Conditions for an energy difference from 2-RDM bounds: 8 electrons in 8 orbitals of cyclopropenone with its C3–C4 bond stretched to 2.10 Å

Cyclopropenone (C₃H₂O, SMILES O=C1C=C1, with its heavy atoms numbered from the left), with its C3–C4 bond stretched from 1.35 to 2.10 Å. Bond lengths in Å: O–C2 1.19; C2–C3, C2–C4 1.44. We keep 8 electrons in 8 localized RHF/6-31G orbitals, and freeze the other 20. Filled in the mean field: 1 = σ(C2–C3), 2 = σ(C2–C4), 3 = π(O–C2), 4 = π(C2–C3–C4). Empty: 5 = π*(C3–C4), 6 = p(O) − p(C2) + p(C3) + p(C4), 7 = sp(C2) − sp(C3) − sp(C4), 8 = σ*(C2–C3–C4).

H = Σ h_pq E_pq + ½ Σ (pq|rs)(E_pq E_rs − δ_qr E_ps), where E_pq = a_p†a_q + b_p†b_q, and a and b annihilate up and down electrons. Our bounds are for this finite model, defined by these rounded integrals, with h_pq = h_qp, (pq|rs) = (qp|rs) = (rs|pq) and all others zero. Repulsion integrals under 15 were replaced by their mean field. All energies are in millihartree.
h11 = −3085, h22 = −3085, h33 = −2705, h44 = −2813, h55 = −2582, h66 = −2612, h77 = −2471, h88 = −2529, h12 = 244, h17 = 5, h18 = −40, h27 = 5, h28 = 40, h34 = −160, h36 = 138, h46 = 160, h57 = 1, h58 = −1, h67 = −1
(11|11) = 576, (11|22) = 287, (11|33) = 271, (11|44) = 373, (11|55) = 392, (11|66) = 363, (11|77) = 441, (11|88) = 422, (22|22) = 576, (22|33) = 271, (22|44) = 373, (22|55) = 392, (22|66) = 363, (22|77) = 441, (22|88) = 422, (33|33) = 624, (33|44) = 278, (33|55) = 231, (33|66) = 436, (33|77) = 312, (33|88) = 394, (44|44) = 384, (44|55) = 379, (44|66) = 379, (44|77) = 429, (44|88) = 399, (55|55) = 435, (55|66) = 331, (55|77) = 403, (55|88) = 361, (66|66) = 478, (66|77) = 460, (66|88) = 474, (77|77) = 604, (77|88) = 522, (88|88) = 565
(12|12) = 19, (14|14) = 31, (15|15) = 43, (17|17) = 36, (18|18) = 50, (24|24) = 31, (25|25) = 43, (27|27) = 36, (28|28) = 50, (34|34) = 18, (36|36) = 111, (45|45) = 121, (46|46) = 76, (47|47) = 20, (56|56) = 58, (57|57) = 16, (67|67) = 36, (68|68) = 19, (78|78) = 78
(11|12) = −18, (11|17) = −56, (11|18) = −43, (11|27) = 25, (11|35) = −28, (11|36) = −50, (11|45) = 108, (11|56) = 68, (11|78) = 85, (22|12) = −18, (22|17) = 25, (22|27) = −56, (22|28) = 43, (22|35) = 28, (22|36) = −50, (22|45) = −108, (22|56) = −68, (22|78) = −85, (33|12) = −25, (33|18) = 41, (33|28) = −41, (33|34) = 40, (33|36) = 142, (33|46) = −70, (44|12) = −26, (44|36) = −58, (44|46) = −19, (55|18) = −39, (55|28) = 39, (55|34) = −19, (55|36) = −54, (55|46) = 44, (66|12) = −37, (66|18) = 35, (66|28) = −35, (66|34) = 41, (66|46) = −83, (77|12) = −50, (77|34) = 26, (77|36) = −77, (77|46) = −57, (88|12) = −54, (88|18) = 41, (88|28) = −41, (88|34) = 39, (88|36) = −38, (88|46) = −75
(12|46) = 19, (14|15) = 33, (15|58) = −16, (15|67) = −15, (17|18) = 26, (17|45) = −37, (17|56) = −25, (17|78) = −27, (18|28) = −29, (18|34) = 19, (18|45) = −19, (18|46) = −40, (24|25) = −33, (25|58) = 16, (25|67) = 15, (27|28) = −26, (27|45) = 37, (27|56) = 25, (27|78) = 27, (28|34) = −19, (28|45) = −19, (28|46) = 40, (34|46) = −36, (35|45) = −34, (35|56) = −24, (35|78) = −19, (45|56) = 81, (45|78) = 74, (56|78) = 47

Let Δ be the energy of the lowest doublet with 7 electrons less that of the lowest singlet with 8, which is an ionization energy within these orbitals. The difference of two lower bounds only estimates Δ. A rigorous window takes each lower bound against the other state's upper bound, so its width is the sum of the two gaps. Which conditions narrow it? The variational 2-RDM (two-electron reduced density matrix) lower bound, or bootstrap, is a semidefinite program. Its unknowns are the one- and two-body moments (expectation values), and it minimizes ⟨H⟩ under conditions that the true state meets. The moments that it finds, the minimizer, need not be those of any state. They can be taken real, and averaged over spin rotations. For an open shell, averaging over rotations makes the program smaller but the bound weaker. We start with the sum rules ⟨N⟩ = 8, ⟨E_pq N⟩ = 8⟨E_pq⟩ and ⟨S²⟩ = 0 for the singlet, or ⟨N⟩ = 7, ⟨E_pq N⟩ = 7⟨E_pq⟩ and ⟨S²⟩ = ¾ for the doublet, and with ⟨O†O⟩ ≥ 0 for every O that removes two electrons (the P condition), adds two (Q) or moves one (G). At each step we try further conditions, going on to larger ones, up to a limit, if none gains much. We shortlist them by their results, and from that list keep for both states the cheapest that narrows the window at least nine tenths as much as the best. Where a cost differs between the states we give the larger.

For orbital 1, say, α1 = a1†a1, β1 = b1†b1, α1′ = 1 − α1, n1 = E11, m1 = 2 − n1, q1 = n1 − 1, S1 is its spin, and z1, s1 and d1 project on zero, single and double occupation. Numbers are computed in floating point unless they are called proved. Proved bounds are rounded outwards. Unproved energies and gains can be off by 1 in their last digit, as we round them so that they add up. Working uses the printed numbers, an expectation value given without working uses the unrounded moments, and a 0 may be a small number rounded.

The upper bounds come from trial states. Their main configurations are given as the number of electrons in each orbital, with their weights rounded down.
With 8 electrons, the lowest singlet eigenvector is at −14086.797, with 22220000 85.0%, 22202000 7.3%, 22112000 3.6%, 22020200 1.1%, 22120100 0.46%, 22210100 0.37%.
With 7 electrons, the lowest doublet eigenvector is at −13730.059, with 22120000 57.9%, 22210000 34.3%, 22020100 2.4%, 22110100 1.5%, 22102000 0.58%, 22010200 0.53%.
They put Δ at 356.738.

Step 1. P, Q and G leave gaps of 16.049 and 25.031. So the difference of the two lower bounds has an error of −8.982, and the window on Δ has width 41.080.

We look at the singlet. We show a few of the moments, rounded, in units of 10⁻⁴. We mostly pick ones that differ a lot from the trial state's, or that a test below depends on.
moment | meaning | trial state | minimizer
d6 | orbital 6 doubly occupied | 146 | 237
m4n6 | holes in π(C2–C3–C4) times electrons in orbital 6 | 211 | 629
n5n6 | electrons in π*(C3–C4) times electrons in orbital 6 | 91 | 615
S3·S5 | spin correlation of π(O–C2) and π*(C3–C4) | −1 | −68
E64 | an electron from π(C2–C3–C4) to orbital 6 | 747 | 542
E63² | a pair from π(O–C2) to orbital 6 | −2188 | −2619
E54E65 | electrons from π(C2–C3–C4) to π*(C3–C4) and from π*(C3–C4) to orbital 6 | 37 | −192
Against the trial state, the minimizer changes the terms of H that move no electrons by +18.88. Among the others, it saves most on moving an electron from π(C2–C3–C4) to orbital 6 (−5.48), then a pair from π(O–C2) to orbital 6 (−4.78), then two electrons from σ(C2–C4) and π(C2–C3–C4) to orbital 6 and σ*(C2–C3–C4) (−4.17).
With K = n5 + n6 + n7 + n8 electrons excited, ⟨K(K − 1)⟩/⟨K⟩ would be 1 for double excitations alone. It is 1.05 in the trial state and 1.75 in the minimizer, whose excitations come in larger bunches.

To find the numbered tests, we scan thousands of simple inequalities at the minimizer, and pick a few that it breaks, favouring short ones with a large estimated gain. For contrast, we sometimes add one that it meets.

Erdahl's T2 condition is ⟨O†O + OO†⟩ ≥ 0 for any sum O of products of a creator followed by two annihilators. The three-body terms cancel.
(1) This tests the amplitude for moving an electron from π(C2–C3–C4) to orbital 6 with the T2 operators u = b6†a4a6, v = b5†a5a6 and w = b6†a3a6, writing (u,v) for ⟨u†v + vu†⟩.
(u,u) = ⟨α4α6β6′ + α4′α6′β6⟩ = ⟨½ n6 − d6 + ⅔ S4·S6⟩ = ½(562) − 237 + ⅔(−35) ≈ 20.7
(v,v) = ⟨α5β5′α6 + α5′β5α6′⟩ = ⟨½ n5 − d5 + ⅔ S5·S6⟩ = ½(2378) − 1085 + ⅔(2) ≈ 105
(w,w) = ⟨α3α6β6′ + α3′α6′β6⟩ = ⟨½ n6 − d6 + ⅔ S3·S6⟩ = ½(562) − 237 + ⅔(−33) = 22
(u,v) = ⟨−a5†b6†b5a4⟩ = ⟨−⅙ E64n5 − ⅓ E54E65⟩ = −⅙(−165) − ⅓(−192) = 91.5
(u,w) = ⟨a4†a3α6 − a4†a3β6⟩ = ⟨−⅙ E43n6 − ⅓ E63E46⟩ = −⅙(42) − ⅓(−53) ≈ 10.7
(v,w) = ⟨−a5†b6†b5a3⟩ = ⟨−⅙ E63n5 − ⅓ E53E65⟩ = −⅙(−32) − ⅓(91) = −25
For O = 2u − v − w, (O,O) = 4(20.7) + 105 + 22 − 4(91.5) − 4(10.7) + 2(−25) = −249, which is impossible. The trial state gives 53. Mixing in 249/302 ≈ 82% of the trial state would repair it, so alone it can close at most that much of the gap.

We look at the doublet. The unit is now 10⁻³.
moment | meaning | trial state | minimizer
d6 | orbital 6 doubly occupied | 8 | 24
m2 | holes in σ(C2–C4) | 17 | 48
n5 | electrons in π*(C3–C4) | 35 | 84
q4n6 | excess electrons in π(C2–C3–C4) times electrons in orbital 6 | 18 | −10
E54² | a pair from π(C2–C3–C4) to π*(C3–C4) | −122 | −199
Against the trial state, the minimizer changes the terms of H that move no electrons by +40.46. Among the others, it saves most on moving a pair from π(C2–C3–C4) to π*(C3–C4) (−9.29), then an electron from π(O–C2) to orbital 6 (−6.96), then an electron from σ(C2–C3) to σ(C2–C4) (−4.86).

(2) An odd number of electrons in π(O–C2), π(C2–C3–C4) and orbital 6 leaves a net spin. With Y = q3 + q4 + n6 − 1 and T = S3 + S4 + S6, Y + 2Tz is odd, so its square is at least 1, and averaging over rotations gives 3Y² + 4T² ≥ 3.
⟨Y²⟩ = ⟨3 − 2 q3 − 2 q4 − n6 − s3 − s4 + 2 d6 + 2 q3q4 + 2 q3n6 + 2 q4n6⟩ = 3000 − 2(322) − 2(592) − 67 − 601 − 362 + 2(24) + 2(−17) + 2(−49) + 2(−10) = 38
⟨T²⟩ = ⟨¾ s3 + ¾ s4 + ¾ s6 + 2 S3·S4 + 2 S3·S6 + 2 S4·S6⟩ = ¾(601) + ¾(362) + ¾(20) + 2(−6) + 2(−13) + 2(−20) ≈ 659
⟨3Y² + 4T² − 3⟩ = 3(38) + 4(659) − 3000 = −250, which is impossible. The trial state gives 106.

(3) This tests the amplitude for moving an electron from π(O–C2) to orbital 6 with the T2 operators u = b6†a3a6, v = b3†a3a6 and w = b4†a4a6.
(u,u) = ⟨α3α6β6′ + α3′α6′β6⟩ = ⟨½ n6 − d6 + ⅔ S3·S6⟩ = ½(67) − 24 + ⅔(−13) ≈ 0.8
(v,v) = ⟨α3β3′α6 + α3′β3α6′⟩ = ⟨½ s3 + ⅔ S3·S6⟩ = ½(601) + ⅔(−13) ≈ 292
(w,w) = ⟨α4β4′α6 + α4′β4α6′⟩ = ⟨½ s4 + ⅔ S4·S6⟩ = ½(362) + ⅔(−20) ≈ 168
(u,v) = ⟨b6†b3 − b6†b3α3 − b6†b3α6⟩ = ⟨−½ E63n6 + ½ E63m3⟩ = −½(10) + ½(146) = 68
(u,w) = ⟨−a4†b6†b4a3⟩ = ⟨−⅙ E63 − ⅙ E63q4 − ⅓ E43E64⟩ = −⅙(44) − ⅙(133) − ⅓(−143) ≈ 18.2
(v,w) = ⟨−a3†b4†b3a4⟩ = ⟨⅔ S3·S4⟩ = ⅔(−6) = −4
For O = 8u − 2v − w, (O,O) = 64(0.8) + 4(292) + 168 − 32(68) − 16(18.2) + 4(−4) = −1096, which is impossible. The trial state gives 312. So alone it can close at most 1096/1408 ≈ 78% of the gap.

T1 is like T2, but for products of three annihilators. Braces limit O to some orbitals. Three sets in braces give the orbitals for each of O's three factors. Doublet or quartet limits O to that spin. We can ask that a few orbitals have a positive reduced density matrix, with only the electron numbers and spins that the other orbitals can complete. Its higher moments are new unknowns, shared with any other condition on those orbitals.
A condition's cost is its number of Lagrange multipliers: one for an equation or inequality, and r(r + 1)/2 for each spin block with r rows, which makes 6304 for P, Q and G. Its gain is the rise in the bound when we add it and solve again.
To search for good orbitals for a type of condition, we estimate the gains of many choices for one state, solve with up to three of the most promising, and list the best for that state. Other candidates may just take the orbitals of a numbered test. In all we solve with 12 conditions, and list 7.
condition | cost | singlet's gain | doublet's gain | error | width
(1) alone | 1 | 0.672 | 0.549 | −9.105 | 39.859
(3) alone | 1 | 0.000 | 1.777 | −7.205 | 39.303
(3) with any coefficients | 6 | 0.000 | 1.870 | −7.112 | 39.210
density matrix of {3,4,6} | 105 | 3.495 | 6.473 | −6.004 | 31.112
T1 on {3,4,5,6} | 220 | 3.352 | 3.411 | −8.923 | 34.317
quartet T2 on {3,4,6,7} | 300 | 1.478 | 4.244 | −6.216 | 35.358
T1 on {4,5,6}{1,3,4,5}{1,3,4,6} | 796 | 3.917 | 6.019 | −6.880 | 31.144
We keep the density matrix of {3,4,6}, and the gaps become 12.554 and 18.558.

Step 2. The doublet has the larger gap.
moment | meaning | trial state | minimizer
m2 | holes in σ(C2–C4) | 17 | 42
n5 | electrons in π*(C3–C4) | 35 | 81
m1n8 | holes in σ(C2–C3) times electrons in σ*(C2–C3–C4) | 7 | 28
m2n8 | holes in σ(C2–C4) times electrons in σ*(C2–C3–C4) | 7 | 28
E54² | a pair from π(C2–C3–C4) to π*(C3–C4) | −122 | −157

The negative eigenvalues of the whole T1 matrix, over spin orbitals, add up to −440 in those units, with most weight on products of the orbitals 345 (6%), 128 (4%), 445 (4%) and 145 (4%). Those of T2 add up to −1973, led by 4†16 (2%), 4†26 (2%), 6†45 (2%) and 3†15 (2%).

(4) An odd number of electrons in σ(C2–C3), σ(C2–C4), orbital 7 and σ*(C2–C3–C4) leaves a net spin. With Y = m1 + m2 − n7 − n8 − 1 and T = S1 + S2 + S7 + S8, Y + 2Tz is odd, so 3Y² + 4T² ≥ 3.
⟨Y²⟩ = ⟨1 − m1 − m2 + 3 n7 + 3 n8 + 2 z1 + 2 z2 + 2 d7 + 2 d8 + 2 m1m2 − 2 m1n7 − 2 m1n8 − 2 m2n7 − 2 m2n8 + 2 n7n8⟩ = 962
⟨T²⟩ = ⟨¾ s1 + ¾ s2 + ¾ s7 + ¾ s8 + 2 S1·S2 + 2 S1·S7 + 2 S1·S8 + 2 S2·S7 + 2 S2·S8 + 2 S7·S8⟩ = 7
⟨3Y² + 4T² − 3⟩ = 3(962) + 4(7) − 3000 = −86, which is impossible. The trial state gives 1.6.

We solve with 10 conditions, and list 6.
condition | cost | singlet's gain | doublet's gain | error | width
(4) alone | 1 | 0.020 | 0.299 | −5.725 | 30.793
density matrix of {1,2,7} | 105 | 0.735 | 0.652 | −6.087 | 29.725
T1 on {2,4,5,6} | 220 | 0.046 | 0.665 | −5.385 | 30.401
density matrices of {1,2,7}, {1,2,8} and {3,6,8} | 315 | 1.203 | 1.190 | −6.017 | 28.719
T2 on {1,2,8}†{3,4,6}{3,4,6} | 423 | 1.064 | 0.579 | −6.489 | 29.469
T1 on {1,2}{4,5,6}{3,4,5,6} | 543 | 1.254 | 4.510 | −2.748 | 25.348
We keep T1 on {1,2}{4,5,6}{3,4,5,6}, and the gaps become 11.300 and 14.048.

Step 3. The doublet has the larger gap. The unit is now 10⁻⁴.
moment | meaning | trial state | minimizer
m1 | holes in σ(C2–C3) | 166 | 320
m2 | holes in σ(C2–C4) | 166 | 320
n5n6 | electrons in π*(C3–C4) times electrons in orbital 6 | 21 | 303
S3·S5 | spin correlation of π(O–C2) and π*(C3–C4) | 2 | −53
E82E64 | electrons from σ(C2–C4) to σ*(C2–C3–C4) and from π(C2–C3–C4) to orbital 6 | −724 | −990

(5) Let T = S3 + S5 + S7, the spin of π(O–C2), π*(C3–C4) and orbital 7, and X = s3 − s5 − s7. If just 3 is singly occupied, X = 1 and a spin is left over, so T² ≥ ¾. Otherwise X ≤ 0. So T² ≥ ¾X.
⟨T² − ¾X⟩ = ⟨(3/2) s5 + (3/2) s7 + 2 S3·S5 + 2 S3·S7 + 2 S5·S7⟩ = (3/2)(34) + (3/2)(82) + 2(−53) + 2(4) + 2(−5) = 66, so it holds. The trial state gives 194.

T2′ extends T2 by letting each of its two squares add its own single annihilators, on any of the same orbitals, to O.
We solve with 26 conditions, and list 11. From a long list like this one we also drop some at random, but never the best of all for that state.
condition | cost | singlet's gain | doublet's gain | error | width
density matrix of {1,2,7} | 105 | 0.697 | 0.800 | −2.645 | 23.851
density matrix of {3,5,7} | 105 | 0.000 | 0.030 | −2.718 | 25.318
T1 on {3,4,5,6} | 220 | 0.452 | 0.710 | −2.490 | 24.186
T1 on {1,2}{1,7,8}{1,2,5,6} | 606 | 0.933 | 0.723 | −2.958 | 23.692
T1 on {1,5}{4,7,8}{1,2,4,5} | 686 | 0.205 | 1.386 | −1.567 | 23.757
T1 on {1,2,5,7,8} | 875 | 0.715 | 1.299 | −2.164 | 23.334
density matrix of {1,2,7,8} | 945 | 2.945 | 2.885 | −2.808 | 19.518
T1 on {1,2,4,5,7,8} | 2695 | 1.251 | 3.532 | −0.467 | 20.565
T2 on {1,2,4,5}†{1,2,4,8}{1,2,5,8} | 5098 | 0.675 | 0.874 | −2.549 | 23.799
T1 on {1,2,4,5,6,7,8} | 6958 | 3.014 | 4.563 | −1.199 | 17.771
T2′ on {1,2,3,4,5,8}†{1,2,5}{1,2,4,5,8} | 11076 | 1.068 | 1.816 | −2.000 | 22.464
We keep T1 on {1,2,4,5,6,7,8}, and the gaps become 8.286 and 9.485.

Step 4. The doublet has the larger gap.
moment | meaning | trial state | minimizer
n5 | electrons in π*(C3–C4) | 347 | 503
n5n6 | electrons in π*(C3–C4) times electrons in orbital 6 | 21 | 253
S3·S5 | spin correlation of π(O–C2) and π*(C3–C4) | 2 | −88
E21 | an electron from σ(C2–C3) to σ(C2–C4) | −5 | −67
E43 | an electron from π(O–C2) to π(C2–C3–C4) | 4555 | 4585

We solve with 8 conditions, and list 4.
condition | cost | singlet's gain | doublet's gain | error | width
density matrix of {1,2,7,8} | 945 | 1.381 | 1.220 | −1.360 | 15.170
T2 on {1,3,4,5}†{1,2,3}{3,5,6} | 2874 | 0.014 | 0.011 | −1.202 | 17.746
T1 on {1,2}{3,4,5,6}{2,3,4,5,6,7,8} | 3454 | 0.760 | 0.421 | −1.538 | 16.590
T1 on {1,2,3,4,5,6,8} | 6958 | 2.032 | 1.699 | −1.532 | 14.040
We keep T1 on {1,2,3,4,5,6,8}, and the gaps become 6.254 and 7.786. The window is narrower, but the two errors cancel less well than before.

Step 5. The doublet has the larger gap.
moment | meaning | trial state | minimizer
m1 | holes in σ(C2–C3) | 166 | 276
m2 | holes in σ(C2–C4) | 166 | 276
S3·S5 | spin correlation of π(O–C2) and π*(C3–C4) | 2 | −40
E21 | an electron from σ(C2–C3) to σ(C2–C4) | −5 | −54
E71E54 | electrons from σ(C2–C3) to orbital 7 and from π(C2–C3–C4) to π*(C3–C4) | 750 | 953

We solve with 7 conditions, and list 5.
condition | cost | singlet's gain | doublet's gain | error | width
density matrix of {1,2,7,8} | 945 | 1.417 | 1.338 | −1.611 | 11.285
density matrices of {1,2,5,8} and {1,2,7,8} | 1890 | 1.473 | 1.380 | −1.625 | 11.187
T1 on {1,3,4,5,6,7,8} | 6958 | 0.156 | 0.171 | −1.517 | 13.713
T2 on {1,2,3,4,5,7,8}†{1,2,7}{1,2,5,8} | 11886 | 0.678 | 0.509 | −1.701 | 12.853
all of T1 | 15792 | 0.888 | 1.236 | −1.184 | 11.916
We keep the density matrix of {1,2,7,8}, and the gaps become 4.837 and 6.448.

In one more step we find no promising test that differs much from the earlier ones. We solve with 7 conditions, but the one that we would keep narrows the window by only 13%. We stop without it.

For comparison, P, Q and G would leave 5.706 and 9.192 with all of T1 at a cost of 15792, or 0.681 and 1.509 with all of T2′ at a cost of 164856.

For the member of the multiplet with Sz = S, which S₊ annihilates, instead of the average over rotations, P, Q and G alone would cost 18200 and leave an energy gap of 15.392 for the doublet.

For the conditions that we kept, the Lagrange multipliers write H as a constant plus terms with nonnegative expectation values (a sum-of-squares certificate, too long to print). Rounding them and the trial states, checking in exact arithmetic and rounding the result outwards proves −14091.635 ≤ E(singlet) ≤ −14086.797 and −13736.508 ≤ E(doublet) ≤ −13730.059.
So 350.289 ≤ Δ ≤ 361.576.